The ground-state spin of Fe₉ as a 9-site fragment of the face-centred cubic lattice

Sites 1, 3, 4, 6, 9 are Fe²⁺ (s = 2); sites 2, 5, 7, 8 are Fe³⁺ (s = 5/2). H = Σ J Sᵢ·Sⱼ over 19 bonds (model values, cm⁻¹):
J = 60 on 2–5, 5–8, 7–8
J = 10 on 1–2, 2–4, 2–6, 3–7, 4–5, 4–7, 4–8, 7–9
J = −2 on 1–3, 1–4, 1–6, 3–4, 3–9, 4–6, 4–9, 6–9
Without diagonalizing, which total spin from 0 to 20 has the least energy E(S)? M is the total Sᶻ.

Bounds, including those in the coupled state's steps, are rounded outwards (lower ones down, upper ones up). Differences and the percentage come from the printed bounds.

Lieb–Mattis fails on the loop 2–4–5–2, with its 3 antiferromagnetic bonds. A best collinear state turns 2, 3, 8, 9 down and frustrates 1–3, 3–4, 4–5, 4–7, 4–9, 6–9, for an energy −1589 + 2×132 = −1325 and |M| = 2.

S(A) sums the spins on the sites A, and a ⊗ b → c gives the sizes of two spins and of their sum. In a coupled state Sᵢ acts as gᵢS(A) (projection theorem), with g = 1 at first. Joining A to B adds the energy K times the product S(A)·S(B), where K = Σ J gᵢgⱼ over the bonds between them:
  Align S(1,5,6) to 13/2: g = 4/13 for s = 2 and 5/13 for s = 5/2, inner bonds −2×4 = −8.
  Align S(3,4,9) to 6: g = 1/3, inner bonds −3×2×4 = −24.
  S(1,5,6) with S₂, 13/2 ⊗ 5/2 → 4: product (20 − 48.75 − 8.75)/2 = −18.75, K = 2×10×(4/13) + 60×(5/13) = 380/13, energy −7125/13; g scales by (48.75 − 18.75)/20 = 3/2 and −1/2.
  S(1,2,5,6) with S₇, 4 ⊗ 5/2 → 13/2: product (48.75 − 20 − 8.75)/2 = 10, K = 0, energy 0; g scales by (20 + 10)/48.75 = 8/13 and 5/13.
  S(1,2,5,6,7) with S₈, 13/2 ⊗ 5/2 → 4: product (20 − 48.75 − 8.75)/2 = −18.75, K = 60×(60/169) + 60×(5/13) = 7500/169, energy < −832.10; g scales by (48.75 − 18.75)/20 = 3/2 and −1/2.
  S(1,2,5,6,7,8) with S(3,4,9), 4 ⊗ 6 → 2: product (6 − 20 − 42)/2 = −28, K = −4×2×(1/3)×(72/169) + 10×(−6/13)×(1/3) + 10×(1/3)×(90/169) + 3×10×(1/3)×(15/26) + 10×(−1/2)×(1/3) = 1624/507, energy < −89.68.
So min E ≤ −8 − 24 − 7125/13 − 832.10 − 89.68 < −1501.8, with S = 2. A matrix-product state certifies E(6) ≤ −1559.2. Any sector with a lower bound above that is out.

Split H − 105M into solvable pieces, whose minima add up to a lower bound. M′ is a piece's own M:
  −2 S₁·S₃ is least at 2 ⊗ 2 → 4: 2×(−4) = −8; likewise S₆·S₉
  −2 S₁·S₄ is least at 2 ⊗ 2 → 4: 2×(−4) = −8; likewise S₃·S₄, S₄·S₆ and S₄·S₉
  −2 S₁·S₆ − 50M′ is least at 2 ⊗ 2 → 4: 2×(−4) − 50×4 = −208; likewise S₃·S₉
  31 S₂·S₅ − 31M′ is least at 5/2 ⊗ 5/2 → 0: 31×(−8.75) − 31×0 = −271.25; likewise S₇·S₈
  22 S₅·S₈ − 44M′ is least at 5/2 ⊗ 5/2 → 1: 22×(−7.75) − 44×1 = −214.5
  10 S₂·S(1,6) − 44M′ is least at 5/2 ⊗ 4 → 7/2: 10×(−6.5) − 44×(7/2) = −219; likewise S₇·S(3,9)
  19 S₅·S(2,8) is least at 5/2 ⊗ 5 → 5/2: 19×(−15) = −285; likewise S₈·S(5,7)
  5 S(2,4,5)² − 30M′ is least at spin 2: 5×6 − 30×2 = −30; likewise S(4,7,8)²
Bonds in several pieces get their full J: 31 + 19 + 10 = 60 on 2–5; 22 + 2×19 = 60 on 5–8 (and bonds equivalent by symmetry). The pieces' fields total 50 + 44 = 94 on 1, 3, 6, 9; 44 + 31 + 30 = 105 on 2, 5, 7, 8; 2×30 = 60 on 4. The field missing on single spins costs at most 4×11×2 + 45×2 = 178. Subtract the squares' s(s+1) terms, 235. The sum is −2×8 − 4×8 − 2×208 − 2×271.25 − 214.5 − 2×219 − 2×285 − 2×30 − 178 − 235 = −2702, so at M = S, E(S) ≥ −2702 + 105S. That reaches −1559.2 at S ≈ 10.88, and excludes S ≥ 11.

A moment bound minimizes ⟨H⟩ requiring only ⟨O†O⟩ ≥ 0 for spin polynomials O of a given degree (at degree 3, scalars and vectors on connected sites), and that S² acts as S(S+1) in the moments used. Optimality adds two facts about a sector's lowest state: ⟨[H, Sᵢ·Sⱼ×Sₖ]⟩ = 0, and ⟨[O, [H, O]]⟩ ≥ 0 for O = Σ c Sᵢ·Sⱼ. Certified bounds on E(S) (costs are for S = 6), with a dash where one wasn't run:
S | multiplets | degree 1 (14 moments, <0.1 s) ≥ | degree 2 (216, 0.2 s) ≥ | + optimality (216, 0.4 s) ≥ | + degree 3 (1616, 5 s) ≥ | trial ≤
0 | 7221 | −1856.4 | −1532.5 | – | – | –
1 | 20,800 | −1870.6 | −1543.8 | – | – | –
2 | 31,950 | −1879.1 | −1554.0 | – | – | −1501.8
3 | 39,550 | −1886.0 | −1559.9 | −1558.2 | – | –
4 | 43,105 | −1891.3 | −1564.5 | −1562.7 | −1556.9 | –
5 | 42,774 | −1894.6 | −1567.5 | −1565.6 | −1559.5 | −1558.9
6 | 39,256 | −1895.4 | −1568.2 | −1566.1 | −1559.9 | −1559.2
7 | 33,585 | −1892.8 | −1564.7 | −1562.8 | −1556.5 | −1555.7
8 | 26,890 | −1885.2 | −1552.9 | – | – | –
9 | 20,176 | −1869.3 | −1525.0 | – | – | –
10 | 14,178 | −1839.8 | −1471.3 | – | – | –
The spins not listed are already excluded.

Degree 1 removes none; degree 2 removes S = 0, 1, 2, 8, 9 and 10; optimality removes S = 3; degree 3 removes S = 4 and 7. E(6) is enclosed to 0.7 cm⁻¹ (0.045% of 1559.2). The bounds don't decide between S = 5 and 6. The trial energy for S = 5 is 0.3 cm⁻¹ above that for 6, and E(5) is enclosed to 0.6. The collinear 2 is ruled out.

Uncertified mean ⟨Sᶻᵢ⟩ at M = S = 6 in the last relaxation (trial state in brackets): 1.24 (1.23) on {1,3,6,9}, −0.57 (−0.56) on {2,7}, 1.96 (1.97) on {4}, 0.11 (0.11) on {5,8}. Over all sites they add up to M, apart from rounding.